Which solvable potential comes closest to the smeared Cornell potential for strangeonium?

In the continuum in three dimensions, H = −2∇² + V(r), in GeV and GeV⁻¹, for two quarks of mass 0.5, with V(r) = −0.6 erf(2r)/r + 0.18r. With n radial nodes, bound the levels (n = 0, ℓ = 0), (n = 1, ℓ = 0), (n = 1, ℓ = 1) and (n = 2, ℓ = 0) by pointwise comparison with solvable potentials. Errors, in brackets, are relative to the kinetic energy.

Bounds are rounded outwards (lower ones down, upper ones up). Errors and the gap come from the printed numbers.

Let U be V plus the centrifugal term. If U − W ≥ c everywhere, min–max puts each level above c plus W's level, and U − W ≤ c puts it below. Each c is proved in interval arithmetic, for rounded parameters. Only some of the forms tried are listed. On each side the last is the best, leaving aside any that barely improves on a simpler one. Errors are measured from the middle of the node count's interval.

For n = 0, ℓ = 0, U = −0.6 erf(2r)/r + 0.18r, and a validated node count gives 0.7023 < E < 0.7024, with a kinetic energy near 0.399.
- The Coulomb form, W = 2[s(s − 1)/r² − b/r], has the level 2[−b²/(2n + 2s)²]. With s = 1 and b = 0.824: W = −1.648/r and U − W ≥ 0.8686, tightest at r ≈ 2.4. Adding 2[−(0.824/2)²] ≈ −0.3395 gives E ≥ 0.529 (43%).
- The Pöschl–Teller form, W = 2[α²s(s − 1)/sinh²(αr) − α²b(b + 1) sech²(αr)], has the level 2[−α²(b − s − 2n)²] if b > s + 2n. With α = 0.27, s = 0.83 and b = 2.52: W = −0.02057238/sinh²(0.27r) − 1.29330432 sech²(0.27r) and U − W ≥ 1.0614, tightest at r ≈ 0.98 and 3.9. Adding 2[−(0.27·1.69)²] ≈ −0.41642 gives E ≥ 0.644 (15%).
- From below, the search found no gain from moving s away from 1 in the Coulomb form.
- The oscillator form, W = 2[s(s − 1)/r² + b²r²], has the level 2[b(4n + 2s + 1)]. With s = 1 and b = 0.131: W = 0.034322r² and U − W ≤ 0.0388, tightest at r ≈ 3.4. Adding 2[0.131·3] ≈ 0.7860 gives E ≤ 0.825 (31%).
- The trigonometric Rosen–Morse form, W = 2[s(s − 1)α²/sin²(αr) − bα cot(αr)], has the level 2[−b²/(2n + 2s)² + α²(n + s)²] inside a wall at π/α. With α = 0.36, s = 1.21 and b = 0.795: W = 0.06586272/sin²(0.36r) − 0.5724 cot(0.36r) and U − W ≤ 0.5825, tightest at r ≈ 1.2 and 4.5. Adding 2[0.4356² − (0.795/2.42)²] ≈ 0.1637 gives E ≤ 0.747 (11%).
- From above, the search found no gain from moving s away from 1 in the oscillator form.
The gap is 26%. This is how far the two best curves lie from U:
r | 0.75 | 1.6 | 2.9 | 4.6 | 6.6
probability inside r | 2% | 15% | 50% | 85% | 98%
Pöschl–Teller, below | 0.037 | 0.034 | 0.021 | 0.012 | 0.177
trigonometric Rosen–Morse, above | 0.078 | 0.010 | 0.023 | 0.0002 | 0.218

For n = 1, ℓ = 0, U = −0.6 erf(2r)/r + 0.18r, and a validated node count gives 1.4845 < E < 1.4846, with a kinetic energy near 0.600.
- Coulomb, with s = 1 and b = 1.9: W = −3.8/r and U − W ≥ 1.5178, tightest at r ≈ 4.2. Adding 2[−(1.9/4)²] ≈ −0.4513 gives E ≥ 1.066 (70%).
- Pöschl–Teller, with α = 0.15, s = 0.8 and b = 6.46: W = −0.0072/sinh²(0.15r) − 2.168622 sech²(0.15r) and U − W ≥ 2.0207, tightest at r ≈ 0.98 and 7.3. Adding 2[−(0.15·3.66)²] ≈ −0.6028 gives E ≥ 1.417 (11%).
- Oscillator, with s = 1 and b = 0.0878: W = 0.01541768r² and U − W ≤ 0.4269, tightest at r ≈ 6.3. Adding 2[0.0878·7] ≈ 1.2292 gives E ≤ 1.657 (29%).
- Trigonometric Rosen–Morse, with α = 0.25, s = 1.41 and b = 1.29: W = 0.0722625/sin²(0.25r) − 0.645 cot(0.25r) and U − W ≤ 0.9882, tightest at r ≈ 1.3 and 7.5. Adding 2[0.6025² − (1.29/4.82)²] ≈ 0.5828 gives E ≤ 1.571 (14%).

For n = 1, ℓ = 1, U = −0.6 erf(2r)/r + 0.18r + 4/r², and a validated node count gives 1.8493 < E < 1.8494, with a kinetic energy near 0.693.
- Coulomb, with s = 2 and b = 3.15: W = 4/r² − 6.3/r and U − W ≥ 2.0258, tightest at r ≈ 5.6. Adding 2[−(3.15/6)²] ≈ −0.5513 gives E ≥ 1.474 (54%).
- Pöschl–Teller, with α = 0.097, s = 1.78 and b = 11.4: W = 0.0261269112/sinh²(0.097r) − 2.66011248 sech²(0.097r) and U − W ≥ 2.9218, tightest at r ≈ 2.5 and 9.0. Adding 2[−(0.097·7.62)²] ≈ −1.0927 gives E ≥ 1.829 (2.9%).
- Oscillator, with s = 2 and b = 0.0799: W = 4/r² + 0.01276802r² and U − W ≤ 0.5519, tightest at r ≈ 7.5. Adding 2[0.0799·9] ≈ 1.4382 gives E ≤ 1.991 (20%).
- Trigonometric Rosen–Morse, with α = 0.18, s = 2.66 and b = 2.59: W = 0.28613088/sin²(0.18r) − 0.9324 cot(0.18r) and U − W ≤ 1.2703, tightest at r ≈ 2.5 and 9.2. Adding 2[0.6588² − (2.59/7.32)²] ≈ 0.6177 gives E ≤ 1.888 (5.6%).

For n = 2, ℓ = 0, U = −0.6 erf(2r)/r + 0.18r, and a validated node count gives 2.0918 < E < 2.0919, with a kinetic energy near 0.780.
- Pöschl–Teller, with α = 0.11, s = 0.77 and b = 10.4: W = −0.00428582/sinh²(0.11r) − 2.869152 sech²(0.11r) and U − W ≥ 2.77, tightest at r ≈ 1.0 and 9.8. Adding 2[−(0.11·5.63)²] ≈ −0.7671 gives E ≥ 2.002 (12%).
- Oscillator, with s = 1 and b = 0.0735: W = 0.0108045r² and U − W ≤ 0.6793, tightest at r ≈ 8.7. Adding 2[0.0735·11] ≈ 1.6170 gives E ≤ 2.297 (26%).
- Trigonometric Rosen–Morse, with α = 0.19, s = 1.71 and b = 2.02: W = 0.08765802/sin²(0.19r) − 0.7676 cot(0.19r) and U − W ≤ 1.3822, tightest at r ≈ 1.6 and 10. Adding 2[0.7049² − (2.02/7.42)²] ≈ 0.8455 gives E ≤ 2.228 (17%).

By these comparisons, the step from (n = 1, ℓ = 1) up to (n = 2, ℓ = 0) is between 0.11 and 0.40, which proves their order.